Bose–Hubbard model on the tetragonal lattice at fixed chemical potential: moment bootstrap

Each site of the infinite tetragonal lattice (square layers directly above one another) holds any number of bosons, n = b†b. A site has 4 in-plane bonds and 2 interlayer bonds.
H = −Σ_in-plane (b_i†b_j + h.c.) − ½ Σ_interlayer (b_i†b_j + h.c.) + 8 Σ n_i(n_i − 1) − 8 Σ n_i.
Bound e, the lowest energy per site over all particle numbers.

Bounds and proved ranges are rounded outwards (lower ends down, upper ends up). Gaps come from the rounded bounds.

For a first lower bound, dropping (b_i − b_j)†(b_i − b_j) ≥ 0 from every bond leaves 8n(n − 1) − 13n on each site. For n = 0, 1, 2, … this convex function starts 0, −13, −10, 9, so e ≥ −13.

Trial states give the upper bounds −9.053 from a mean-field product with ⟨n⟩ = 1.14 and |⟨b⟩| = 0.85; −9.113 from a product of clusters of 4 sites.

The bootstrap works with the moments of a large periodic lattice's ground state, which stays a ground state when averaged over the space group, complex conjugation and the global phase. Let 1 be a neighbour of site 0 across an in-plane bond and 2 be a neighbour across an interlayer bond, and average over the choices. Then
e = −8⟨n⟩ + 8⟨b†²b²⟩ − 4⟨b₀†b₁⟩ − ⟨b₀†b₂⟩.
Minimizing this under constraints that the ground state obeys gives a lower bound. For any operators O, the matrix ⟨O†O′⟩ is positive (positivity), and ⟨[H, O]⟩ = 0 (stationarity). As no O can lower the energy, the matrix G(O, O′) = ½⟨O†[H, O′] + O′†[H, O]⟩ is positive too (stability). For example,
G(b, b) = 8⟨n⟩ − 16⟨b†²b²⟩ + 4⟨b₀†b₁⟩ + ⟨b₀†b₂⟩
G(b†, b†) = −8 + 24⟨n⟩ + 16⟨b†²b²⟩ − 4⟨b₀†b₁⟩ − ⟨b₀†b₂⟩
G(n, n) = 4⟨b₀†b₁⟩ + ⟨b₀†b₂⟩
G(b², b²) = −32⟨b†³b³⟩ + 8⟨b₀†²b₀b₁⟩ + 2⟨b₀†²b₀b₂⟩
G(b†b², b†b²) = −8⟨b†²b²⟩ − 40⟨b†³b³⟩ − 16⟨b†⁴b⁴⟩ + 8⟨b₀†²b₀b₁⟩ + 2⟨b₀†²b₀b₂⟩ + 4⟨b₀†³b₀²b₁⟩ + ⟨b₀†³b₀²b₂⟩
G(b†², b†²) = 192⟨n⟩ + 192⟨b†²b²⟩ + 32⟨b†³b³⟩ − 16⟨b₀†b₁⟩ − 4⟨b₀†b₂⟩ − 8⟨b₀†²b₀b₁⟩ − 2⟨b₀†²b₀b₂⟩
G(b, b†b²) = −8⟨b†²b²⟩ − 16⟨b†³b³⟩ + 4⟨b₀†²b₀b₁⟩ + ⟨b₀†²b₀b₂⟩

The first rung is positivity for the operators 1, b₀², b₀³, and b, b† and n on site 0 and its 6 neighbours. Later rungs add stationarity and stability, which grow with the moments in use, and these groups of operators with their adjoints (not counting any that the first rung has):
hops (12 operators): b_i†b_j, n_j on bonds at site 0
far (36 operators): b within two steps
cubics (62 operators): b_i, n_i b_i, n_i b_j, b_i†b_j² on the hops' bonds
pairs (25 operators): b_i², b_i b_j there
quartics (37 operators): b_i†²b_i², b_i†²b_i b_j, n_i n_j there
integers: ⟨O†(n₀ − m)(n₀ − m − 1)O′⟩ is positive, for m = 0…3 and O of degree 2 or less
Each dual certificate is checked in interval arithmetic. Its residual is controlled by a priori bounds ⟨b†ᵏbᵏ⟩ ≤ 1.9, 1.5, 0.69, 0.50, … for k = 1, 2, …, which follow from G(bᵏ, bᵏ) ≥ 0.

Each row keeps the earlier constraints. Where there was a choice, the first column shows the gap that each candidate would leave, and the best was taken. Gaps to −9.113 are relative to the size of the best trial state's hopping energy, which is 3.64.
gap if added | added | moments | largest matrix | e ≥ | gap | seconds (other candidates excluded)
– | first rung | 15 | 8 | −13.782 | 128% | 0.02
– | stationarity and stability | 27 | 8 | −13.782 | 128% | 0.02
hops 27%, far 128%, cubics 36%, pairs 128%, quartics 82%, integers 107% | hops | 139 | 20 | −10.111 | 27% | 0.07
far 27%, cubics 21%, pairs 23%, quartics 14%, integers 27% | quartics | 325 | 57 | −9.640 | 14% | 0.3
far 14%, cubics 13%, pairs 14%, integers 14% | cubics | 893 | 57 | −9.577 | 13% | 2
far 10%, pairs 13%, integers 12% | far | 1251 | 57 | −9.488 | 10% | 6
pairs 10%, integers 9.9% | integers | 1251 | 57 | −9.475 | 9.9% | 6
– | pairs | 1251 | 57 | −9.471 | 9.8% | 6
The last rung has 112 stationarity equations. Its gap is 24% without stability, 21%* without quartics, 16% without hops, 14% without cubics, 12% without far, 10% without integers, 10% without stationarity and 9.9% without pairs. An asterisk means that the solver stalled short of the optimum, and the entry is the best that was certified with those constraints or some of them.

Some optimal moments of the first and last rungs follow. They are uncertified, and quantities at an optimum use their unrounded values. Extremizing a moment on the last rung, with the energy held below the best trial state's, proves a range for it. A dash marks a first-rung moment that isn't in e, or a range that wasn't calculated.
moment | first rung | last rung | proved range
⟨n⟩ | 1.31 | 1.15 | 1.03 to 1.24
⟨b†²b²⟩ | 0.41 | 0.45 | 0.20 to 0.61
⟨b₀†b₁⟩ | 1.31 | 0.77 | 0.47 to 0.91
⟨b₀†b₂⟩ | 1.313 | 0.734 | –
⟨n₀n₁⟩ | – | 1.284 | –
⟨b†³b³⟩ | – | 0.043 | –
At the last optimum, G(b, b†b²)² ≤ G(b, b) G(b†b², b†b²) reads 1.25² ≤ 5.90 × 1.24. The density is strictly between 1 and 2, which excludes a Mott insulator of integer filling. In all, −9.471 ≤ e ≤ −9.113. Fitted to the last rung's moments, the operator A ≈ b₀ + 1.99n₀b₀ − 0.4 Σ_in-plane b_j − 0.21 Σ_interlayer b_j + 0.09n₀ Σ_in-plane b_j + 0.055n₀ Σ_interlayer b_j − 0.23 Σ_in-plane n_j b_j − 0.19 Σ_interlayer n_j b_j has ⟨A†A⟩ = 0.0020 before rounding, against 1.2 for its first term alone, so its square is a nearly tight constraint.

With stationarity, stability, hops, quartics and cubics added, at other chemical potentials:
coefficient of Σ n | e ≥ | trial state's e | ⟨n⟩
0 | −2.09 | −1.77 | 0.50 to 0.87
−4 | −5.45 | −4.96 | 0.77 to 1.09
−12 | −14.74 | −14.18 | 1.20 to 1.62
−16 | −21.02 | −20.35 | 1.47 to 1.88